Quantum Max Cut on a graph with 11 vertices and 20 edges

On 11 qubits, hᵢⱼ = (1 − SWAPᵢⱼ)/2 projects on a singlet. Bound the top eigenvalue λ of Σ hᵢⱼ over the 20 edges 1–2, 1–5, 1–8, 2–3, 2–11, 3–4, 3–7, 4–5, 4–9, 5–6, 6–7, 6–10, 6–11, 7–8, 7–10, 8–9, 8–10, 9–10, 9–11, 10–11.

Bounds are rounded outwards (lower ones down, upper ones up). Percentages come from the printed bounds, and the share of λ that the matching achieves is rounded down.

Any state's score bounds λ from below. A maximum cut, {1,4,7,10,11} | {2,3,5,6,8,9}, misses 2–3, 5–6, 7–10, 8–9, 10–11, and scores 15/2 as a product state. Singlets on the matching 1–8, 2–11, 3–7, 4–9, 6–10 leave 1/4 on the other edges, and score 5 + 15/4 = 8.75.

From above, a star of d edges has Σh ≤ (d+1)/2, so the positive parts of 2⟨h⟩ − 1 form a fractional matching. Its dual, yᵢ + yⱼ ≥ 1 with y = 1/2 on every vertex, gives λ ≤ (20 + 5.5)/2 = 12.75.

Squares of Hermitian operators are nonnegative, and expand by h² = h and {hᵢⱼ, hᵢₖ} = (hᵢⱼ + hᵢₖ − hⱼₖ)/2. Images are under the 10 symmetries generated by (2 5)(3 4)(6 11)(7 9) and (1 2 3 4 5)(6 8 11 7 9).
  (2 − (h₁,₂ + h₁,₅ + h₁,₈))² = 4 − 2(h₁,₂ + h₁,₅ + h₁,₈) − 0.5(h₂,₅ + h₂,₈ + h₅,₈), weight 9, 5 images
  (5 − 2(h₁,₈ + h₇,₈ + h₈,₉) − 3h₈,₁₀)² = 25 − 9(h₁,₈ + h₇,₈ + h₈,₉) − 12h₈,₁₀ − 2(h₁,₇ + h₁,₉ + h₇,₉) − 3(h₁,₁₀ + h₇,₁₀ + h₉,₁₀), weight 2, 5 images
The weighted sum is ≥ 0, with constant 5×9×4 + 5×2×25 = 430. Dropping non-edges, each coefficient of −h should reach 36:
  1–2, 1–5, 2–3, 3–4, 4–5: 2×9×2 = 36
  1–8, 2–11, 3–7, 4–9, 5–6: 9×2 + 2×9 = 36
  6–7, 6–11, 7–8, 8–9, 9–11: 2×2×9 = 36
  6–10, 7–10, 8–10, 9–10, 10–11: 2×2×3 + 2×12 = 36
So λ ≤ 430/36 < 11.9445.

Diagonalization certifies 10.0950 ≤ λ ≤ 10.0951. Measured from the lower end, the stars are 26% off and these squares 18%. At level k of a hierarchy, a semidefinite program finds the best sum of squares of degree-k polynomials in Paulis or swaps:
  Pauli level 1 (9 moments): λ ≤ 13.0001, 29% off
  swap level 1 (123 moments): λ ≤ 10.9117, 8.1% off
  Pauli level 2 (123 moments, 0.1 s): λ ≤ 10.5469, 4.5% off
  swap level 1 plus products of two edges (599 moments, 1 s): λ ≤ 10.1675, 0.72% off

Uncertified ⟨h⟩ at swap level 1 (in brackets, one of several top eigenstates, symmetrized), for one edge of each symmetry class: 0.60 (0.57) on 1–2, 0.62 (0.55) on 1–8, 0.52 (0.47) on 6–7, 0.44 (0.43) on 6–10. The relaxation puts 17.852 on the 55 pairs within {1…11}, where a total spin ≥ 1/2 allows (11 − 1)(11 + 3)/8 = 17.5. That constraint alone gives 10.7180, closing 24% of the gap.

Total spin 11/2 scores 0. For each lower total spin S, the top eigenvalue, and its bound from swap level 1 with ⟨hS²⟩ = S(S+1)⟨h⟩ imposed:
  S = 9/2, irrep [10,1], dimension 11 − 1 = 10: x/2 ≈ 3.118, where x² − 8x + 11 = 0; bound 3.290
  S = 7/2, irrep [9,2], dimension 55 − 11 = 44: 5.599; bound 6.144
  S = 5/2, irrep [8,3], dimension 165 − 55 = 110: 7.953; bound 8.288
  S = 3/2, irrep [7,4], dimension 330 − 165 = 165: 9.357; bound 9.810
  S = 1/2, irrep [6,5], dimension 462 − 330 = 132: 10.095; bound 10.718
Only S = 1/2 has a bound reaching λ.

By the printed squares alone, the matching achieves 8.75/11.9445 ≥ 73.2% of λ.